Free energy of the spin-1 Ising antiferromagnet in a field on the kagome lattice

The infinite kagome lattice has sites A, B and C in each cell (x,y). The bonds are A–B, A–B(−1,0), A–C, A–C(0,−1), B–C, B–C(1,−1) and their translates, where a bare letter means cell 0. Each site has a spin σ = +1, 0 or −1. The Boltzmann weight has a factor (1/2)^(σᵢσⱼ) for each bond and (5/2)^σᵢ for each site. Z sums these weights on a box of N sites with free boundaries. Bound p = lim (ln Z)/N, which is −βf per site.

Bounds are rounded outwards (lower ones down, upper ones up). Gaps and percentages come from the printed numbers.

Give the states +, 0, − independent probabilities (15/34, 11/34, 4/17) on every site. By Gibbs–Bogoliubov, p is at least any state's entropy plus its mean log weight, here 1.0666 + 0.0848 ln(1/2) + (7/34) ln(5/2), so p ≥ 1.1964.

Order the sites by y, then x, then letter, and write the weight as a product of one factor W per site, which depends on that site and on a few earlier ones, its shield. Summing over the last site turns its W into a number R(shield), and so on backwards, so each site multiplies Z by between min R and max R. Moving a positive factor from some sites in one W to their translates in another leaves p unchanged, and can make R more even. Each site is numbered 0, and its shield 1, 2, … is the first k of its list.
A: B(−1,0), C(0,−1), C(1,−1), C(−1,0), C(2,−1), C(−2,0)
B: A, C(1,−1), C(2,−1), C(−1,0), C(3,−1), C(−2,0)
C: B, A, C(−1,0), C(2,−1), C(−2,0), C(1,−1)

With nothing moved, only the sites that interact with site 0 matter.
A: W = (1/2)^(σ₀σ₁ + σ₀σ₂) · (5/2)^σ₀, so R(++) = 5/8 + 1 + 8/5 = 129/40, R(+0) = R(0+) = 5/4 + 1 + 4/5 = 61/20, R(+−) = R(00) = R(−+) = 5/2 + 1 + 2/5 = 39/10, R(0−) = R(−0) = 5 + 1 + 1/5 = 31/5, R(−−) = 10 + 1 + 1/10 = 111/10.
B: W = (1/2)^(σ₀σ₁ + σ₀σ₂) · (5/2)^σ₀, so R(++) = 5/8 + 1 + 8/5 = 129/40, R(+0) = R(0+) = 5/4 + 1 + 4/5 = 61/20, R(+−) = R(00) = R(−+) = 5/2 + 1 + 2/5 = 39/10, R(0−) = R(−0) = 5 + 1 + 1/5 = 31/5, R(−−) = 10 + 1 + 1/10 = 111/10.
C: W = (1/2)^(σ₀σ₁ + σ₀σ₂) · (5/2)^σ₀, so R(++) = 5/8 + 1 + 8/5 = 129/40, R(+0) = R(0+) = 5/4 + 1 + 4/5 = 61/20, R(+−) = R(00) = R(−+) = 5/2 + 1 + 2/5 = 39/10, R(0−) = R(−0) = 5 + 1 + 1/5 = 31/5, R(−−) = 10 + 1 + 1/10 = 111/10.
Hence 61/20 × 61/20 × 61/20 ≤ e^(3p) ≤ 111/10 × 111/10 × 111/10, and 1.115 ≤ p ≤ 2.407.

At k = 2, move factors from 1,2 of A to 0,2 of B; 1,2 of C to 0,1 of B; 1 of A to 0 of B; 2 of A to 0 of C; 1 of B to 0 of A and 2 of B to 0 of C.
A: W = (1/2)^(σ₀σ₁ + σ₀σ₂) · (5/2)^σ₀ · (6/7)^(σ₁σ₂) · (11/9)^σ₁ · (10/7)^σ₂ · (8/9)^σ₀, so R(++) = 0.831 + 1.497 + 2.694 = 5.022, R(+0) = 3.680, R(+−) = 2.218 + 0.998 + 0.449 = 3.665, R(0+) = 4.302, R(00) = 3.672, R(0−) = 3.969, R(−+) = 5.008, R(−0) = 4.639, R(−−) = 4.910.
B: W = (1/2)^(σ₀σ₁ + σ₀σ₂) · (5/2)^σ₀ · (7/6)^(σ₀σ₂) · (16/11)^(σ₀σ₁) · (9/11)^σ₀ · (9/8)^σ₁ · (5/4)^σ₂, so R(++) = 4.247, R(+0) = 3.555, R(+−) = 3.548, R(0+) = 3.789, R(00) = 2.045 + 1 + 0.489 = 3.534, R(0−) = 3.833, R(−+) = 3.611, R(−0) = 3.705, R(−−) = 3.429 + 0.711 + 0.147 = 4.287.
C: W = (1/2)^(σ₀σ₁ + σ₀σ₂) · (5/2)^σ₀ · (11/16)^(σ₁σ₂) · (7/10)^σ₀ · (4/5)^σ₀, so R(++) = 0.2406 + 0.6875 + 1.9643 ≈ 2.892, R(+0) = R(0+) = 0.700 + 1 + 1.429 = 3.129, R(+−) = R(−+) = 2.036 + 1.455 + 1.039 = 4.530, R(00) = 1.400 + 1 + 0.714 = 3.114, R(0−) = R(−0) = 2.800 + 1 + 0.357 = 4.157, R(−−) = 3.8500 + 0.6875 + 0.1228 ≈ 4.660.
Hence, rounding outwards, 3.665 × 3.534 × 2.892 ≤ e^(3p) ≤ 5.022 × 4.288 × 4.661, and 1.207 ≤ p ≤ 1.537.

Next, arbitrary moved factors are optimized for each side separately, the lower one by a local search. The upper bound is then the Markov entropy decomposition, which replaces the entropy per site by that of a site given its shield. Gaps are relative to Δ = p − 1.0986, the gain over uniformly random states, which is 0.252 at the midpoint of the best bounds.
k | shield states | p ≥ | p ≤ | gap/Δ | time
2 | 27 | 1.326 | 1.376 | 20% | 0.2 s
3 | 81 | 1.345 | 1.356 | 4.4% | 0.3 s
4 | 243 | 1.3475 | 1.3538 | 2.5% | 0.5 s
5 | 729 | 1.3494 | 1.3519 | 0.99% | 1 s
6 | 2,187 | 1.35043 | 1.35112 | 0.27% | 14 s

Adding C(1,−1) for A, C(2,−1) for B and C(−1,0) for C at k = 3 divides the gap by 4.5, while adding C(−1,0) for A, C(−1,0) for B and C(2,−1) for C at k = 4 removes 43% of it. The Bethe approximation, 1.4133, lies 25% of Δ above the best upper bound. At k = 4, the upper bound is 2.407 with nothing moved, 1.6107 with one-site factors, 1.3551 with pairs and 1.3538 with triples, as with all factors.

The local distribution that attains the k = 6 upper bound has, uncertified, ⟨σᵢσⱼ⟩ = −0.170 and ⟨σᵢ⟩ = 0.186, against 0.042 and 0.206 in the product state. With the weight (5/2)^(σᵢ) changed to w^(σᵢ), the bounds on p are these.
w | product state ≥ | k = 4 ≥ | k = 4 ≤
4/3 | 1.108 | 1.2700 | 1.2768
5/3 | 1.129 | 1.2884 | 1.2949
2 | 1.154 | 1.3109 | 1.3173
5/2 | 1.196 | 1.3475 | 1.3538
3 | 1.239 | 1.3849 | 1.3909
4 | 1.321 | 1.4574 | 1.4628
6 | 1.469 | 1.5875 | 1.5917